Local energies for the quantum Fredrickson–Andersen model on the complete bipartite graph of 2 + 4 sites

The bonds ⟨ij⟩ are 1–3, 1–4, 1–5, 1–6, 2–3, 2–4, 2–5, 2–6. Each site is 0 or 1 (excited, at energy δ), and at least one is excited. A site flips with amplitude −g times its number of excited neighbours. Enclose the lowest eigenvalue E₀ for
  (a) g = 1; δ = 6
  (b) g = 1; δ = 3

Bounds are rounded outwards (lower ones down, upper ones up). Percentages come from the rounded numbers as printed.

(a) No off-diagonal element is positive, so by Perron–Frobenius some ground state is nonnegative and has every symmetry. Up to the site permutations (3 4 5 6), (1 2) and (3 4), the amplitudes (with their weights) are ψ₁ on 100000 (2), ψ₂ on 001000 (4), ψ₃ on 110000 (1), ψ₄ on 101000 (8), ψ₅ on 001100 (6), ψ₆ on 111000 (4), ψ₇ on 101100 (12), ψ₈ on 001110 (4), ψ₉ on 111100 (6), ψ₁₀ on 101110 (8), ψ₁₁ on 001111 (1), ψ₁₂ on 111110 (4), ψ₁₃ on 101111 (2), ψ₁₄ on 111111 (1). The weight w counts the configurations that share an amplitude. H is symmetric for the squared norm Σ wψ², and ⟨H⟩ = Σ wψ(Hψ)/Σ wψ². On the amplitudes, H acts as
  (Hψ)₁ = 6ψ₁ − 4ψ₄
  (Hψ)₂ = 6ψ₂ − 2ψ₄
  (Hψ)₃ = 12ψ₃ − 8ψ₆
  (Hψ)₄ = −ψ₁ − ψ₂ + 12ψ₄ − ψ₆ − 3ψ₇
  (Hψ)₅ = 12ψ₅ − 4ψ₇
  (Hψ)₆ = −2ψ₃ − 2ψ₄ + 18ψ₆ − 6ψ₉
  (Hψ)₇ = −2ψ₄ − 2ψ₅ + 18ψ₇ − 2ψ₉ − 2ψ₁₀
  (Hψ)₈ = 18ψ₈ − 6ψ₁₀
  (Hψ)₉ = −4ψ₆ − 4ψ₇ + 24ψ₉ − 4ψ₁₂
  (Hψ)₁₀ = −3ψ₇ − 3ψ₈ + 24ψ₁₀ − 3ψ₁₂ − ψ₁₃
  (Hψ)₁₁ = 24ψ₁₁ − 8ψ₁₃
  (Hψ)₁₂ = −6ψ₉ − 6ψ₁₀ + 30ψ₁₂ − 2ψ₁₄
  (Hψ)₁₃ = −4ψ₁₀ − 4ψ₁₁ + 30ψ₁₃ − 4ψ₁₄
  (Hψ)₁₄ = −8ψ₁₂ − 8ψ₁₃ + 36ψ₁₄
The row sums are 2, 4, 4, 6, 8, 8, 10, 12, 12, 14, 16, 16, 18, 20, so E₀ ≥ 2 (Gershgorin).

For any positive ψ, the lowest level is a weighted average of the entry-by-entry ratios Hψ/ψ, as the overlap of ψ with that nonnegative ground state shows. So the least ratio is a lower bound (Barta), while ⟨H⟩ is an upper bound. ψ = (6, 3, 3, 2, 1, 2, 1, 1, 1, 1, 1, 1, 1, 1) gives Hψ = (28, 14, 20, 10, 8, 20, 8, 12, 8, 14, 16, 16, 18, 20), with ratios of about 4.67, 4.67, 6.67, 5, 8, 10, 8, 12, 8, 14, 16, 16, 18, 20. The least gives E₀ ≥ 14/3 ≥ 4.6666, and ⟨H⟩ = (336 + 168 + 60 + 160 + 48 + 160 + 96 + 48 + 48 + 112 + 16 + 64 + 36 + 20)/(72 + 36 + 9 + 32 + 6 + 16 + 12 + 4 + 6 + 8 + 1 + 4 + 2 + 1) = 1372/209 ≤ 6.5646.

ψ = (52, 26, 5, 13, 2, 4, 3, 1, 2, 1, 1, 1, 1, 1) gives Hψ = (260, 130, 28, 65, 12, 24, 18, 12, 16, 8, 16, 10, 18, 20), with ratios 5, 5, 5.6, 5, 6, 6, 6, 12, 8, 8, 16, 10, 18, 20. The least gives E₀ ≥ 5, and ⟨H⟩ = (27040 + 13520 + 140 + 6760 + 144 + 384 + 648 + 48 + 192 + 64 + 16 + 40 + 36 + 20)/(5408 + 2704 + 25 + 1352 + 24 + 64 + 108 + 4 + 24 + 8 + 1 + 4 + 2 + 1) ≤ 5.0419.

Hence 5 ≤ E₀ ≤ 5.0419, a gap of 4.4% of the trial energy's depth below the best unsymmetrized configuration (at 6). Numerically (uncertified) E₀ ≈ 5.0251, so the lower bound has 60% of the slack.

(b) Now
  (Hψ)₁ = 3ψ₁ − 4ψ₄
  (Hψ)₂ = 3ψ₂ − 2ψ₄
  (Hψ)₃ = 6ψ₃ − 8ψ₆
  (Hψ)₄ = −ψ₁ − ψ₂ + 6ψ₄ − ψ₆ − 3ψ₇
  (Hψ)₅ = 6ψ₅ − 4ψ₇
  (Hψ)₆ = −2ψ₃ − 2ψ₄ + 9ψ₆ − 6ψ₉
  (Hψ)₇ = −2ψ₄ − 2ψ₅ + 9ψ₇ − 2ψ₉ − 2ψ₁₀
  (Hψ)₈ = 9ψ₈ − 6ψ₁₀
  (Hψ)₉ = −4ψ₆ − 4ψ₇ + 12ψ₉ − 4ψ₁₂
  (Hψ)₁₀ = −3ψ₇ − 3ψ₈ + 12ψ₁₀ − 3ψ₁₂ − ψ₁₃
  (Hψ)₁₁ = 12ψ₁₁ − 8ψ₁₃
  (Hψ)₁₂ = −6ψ₉ − 6ψ₁₀ + 15ψ₁₂ − 2ψ₁₄
  (Hψ)₁₃ = −4ψ₁₀ − 4ψ₁₁ + 15ψ₁₃ − 4ψ₁₄
  (Hψ)₁₄ = −8ψ₁₂ − 8ψ₁₃ + 18ψ₁₄
The row sums are −1, 1, −2, 0, 2, −1, 1, 3, 0, 2, 4, 1, 3, 2, so E₀ ≥ −2.

ψ = (4, 2, 6, 3, 2, 5, 3, 2, 4, 3, 2, 4, 3, 3) gives Hψ = (0, 0, −4, −2, 0, 3, 3, 0, 0, 6, 0, 12, 13, −2), with ratios of about 0, 0, −0.67, −0.67, 0, 0.6, 1, 0, 0, 2, 0, 3, 4.33, −0.67. The least gives E₀ ≥ −2/3 ≥ −0.6667, and ⟨H⟩ = (−24 − 48 + 60 + 108 + 144 + 192 + 78 − 6)/(32 + 16 + 36 + 72 + 24 + 100 + 108 + 16 + 96 + 72 + 4 + 64 + 18 + 9) = 504/667 ≤ 0.7557.

ψ = (10, 5, 14, 7, 4, 10, 5, 3, 7, 4, 3, 5, 3, 4) gives Hψ = (2, 1, 4, 2, 4, 6, 1, 3, 4, 6, 12, 1, 1, 8), with ratios of about 0.2, 0.2, 0.29, 0.29, 1, 0.6, 0.2, 1, 0.57, 1.5, 4, 0.2, 0.33, 2. The least gives E₀ ≥ 1/5 = 0.2, and ⟨H⟩ = (40 + 20 + 56 + 112 + 96 + 240 + 60 + 36 + 168 + 192 + 36 + 20 + 6 + 32)/(200 + 100 + 196 + 392 + 96 + 400 + 300 + 36 + 294 + 128 + 9 + 100 + 18 + 16) = 1114/2285 ≤ 0.4876.

Hence 0.2 ≤ E₀ ≤ 0.4876, a gap of 11% of the trial energy's depth below the best unsymmetrized configuration (at 3). Numerically E₀ ≈ 0.4521, so the lower bound has 88% of the slack.